Anticommuting sets for the XXZ model on an open chain of three sites

Each site has a spin ½ with Pauli matrices X, Y, Z, and a string is a product of these. Enclose the lowest eigenvalue E₀ of
  (a) H = −X₁X₂ − Y₁Y₂ − X₂X₃ − Y₂Y₃ − 3Z₁Z₂ − 3Z₂Z₃
  (b) H = 3X₁X₂ + 3Y₁Y₂ + 3X₂X₃ + 3Y₂Y₃ + 2Z₁Z₂ + 2Z₂Z₃

Bounds are rounded outwards (lower ones down, upper ones up). Percentages come from the rounded numbers as printed.

(a) Giving each term its own lowest eigenvalue, E₀ ≥ −10. These terms anticommute:
  X₁X₂ with Y₂Y₃, Z₂Z₃
  Y₁Y₂ with X₂X₃, Z₂Z₃
  X₂X₃ with Z₁Z₂
  Y₂Y₃ with Z₁Z₂
A sum Σ aP of mutually anticommuting strings squares to Σ a², so it is at least −√(Σ a²). Splitting the terms into such groups,
  −X₁X₂ − 3Z₂Z₃ ≥ −√(1 + 9) = −√10
  −3Z₁Z₂ − Y₂Y₃ ≥ −√(9 + 1) = −√10
  −Y₁Y₂ − X₂X₃ ≥ −√(1 + 1) = −√2
and E₀ ≥ −√2 − 2√10 ≥ −7.7388.

Putting a = ⟨P⟩ gives Σ⟨P⟩² ≤ 1 on any such set. These inequalities can be added with weights, even where the sets overlap. The weighted sets
  1 × {X₂X₃, Z₁Z₂}
  1 × {X₁X₂, Z₂Z₃}
  1 × {Y₁Y₂, Z₂Z₃}
  1 × {Y₂Y₃, Z₁Z₂}
add up to ⟨X₁X₂⟩² + ⟨Y₁Y₂⟩² + ⟨X₂X₃⟩² + ⟨Y₂Y₃⟩² + 2⟨Z₁Z₂⟩² + 2⟨Z₂Z₃⟩² ≤ 4. By Cauchy–Schwarz, with each squared coupling divided by its coefficient in that sum,
  ⟨H⟩² ≤ 4·(1 + 1 + 1 + 1 + 9/2 + 9/2) = 52,
so E₀ ≥ −2√13 ≥ −7.2112.

For an upper bound, take the state (unnormalized, with Z = 1 on ↑):
  |↑↑↑⟩ on sites 1, 2 and 3, with ⟨X₁X₂⟩ = ⟨Y₁Y₂⟩ = ⟨X₂X₃⟩ = ⟨Y₂Y₃⟩ = 0, ⟨Z₁Z₂⟩ = ⟨Z₂Z₃⟩ = 1
This gives ⟨H⟩ = −3 − 3 = −6.

Hence −7.2112 ≤ E₀ ≤ −6, a gap of 20% of the trial energy's depth below the spectrum's mean (at 0). Numerically (uncertified) E₀ ≈ −6.0000, so the lower bound has all of the slack.

(b) Term by term, E₀ ≥ −16. Grouping the terms,
  3X₁X₂ + 2Z₂Z₃ ≥ −√(9 + 4) = −√13
  2Z₁Z₂ + 3Y₂Y₃ ≥ −√(4 + 9) = −√13
  3Y₁Y₂ + 3X₂X₃ ≥ −√(9 + 9) = −3√2
and E₀ ≥ −3√2 − 2√13 ≥ −11.4538.

The weighted sets
  3 × {Y₁Y₂, X₂X₃}
  2 × {X₁X₂, Z₂Z₃}
  1 × {X₁X₂, Y₂Y₃}
  2 × {Y₂Y₃, Z₁Z₂}
add up to 3⟨X₁X₂⟩² + 3⟨Y₁Y₂⟩² + 3⟨X₂X₃⟩² + 3⟨Y₂Y₃⟩² + 2⟨Z₁Z₂⟩² + 2⟨Z₂Z₃⟩² ≤ 8. By Cauchy–Schwarz,
  ⟨H⟩² ≤ 8·(9/3 + 9/3 + 9/3 + 9/3 + 4/2 + 4/2) = 128,
so E₀ ≥ −8√2 ≥ −11.3138.

For an upper bound, take the state:
  4|↑↓↓⟩ − 7|↓↑↓⟩ + 4|↓↓↑⟩ on sites 1, 2 and 3, with ⟨X₁X₂⟩ = ⟨Y₁Y₂⟩ = ⟨X₂X₃⟩ = ⟨Y₂Y₃⟩ = −56/81, ⟨Z₁Z₂⟩ = ⟨Z₂Z₃⟩ = −49/81
This gives ⟨H⟩ = 3·(−56/81) + 3·(−56/81) + 3·(−56/81) + 3·(−56/81) + 2·(−49/81) + 2·(−49/81) = −868/81 ≤ −10.7160.

Hence −11.3138 ≤ E₀ ≤ −10.7160, a gap of 5.6% of the trial energy's depth below the spectrum's mean (at 0). Numerically E₀ ≈ −10.7178, so the lower bound has over 99% of the slack.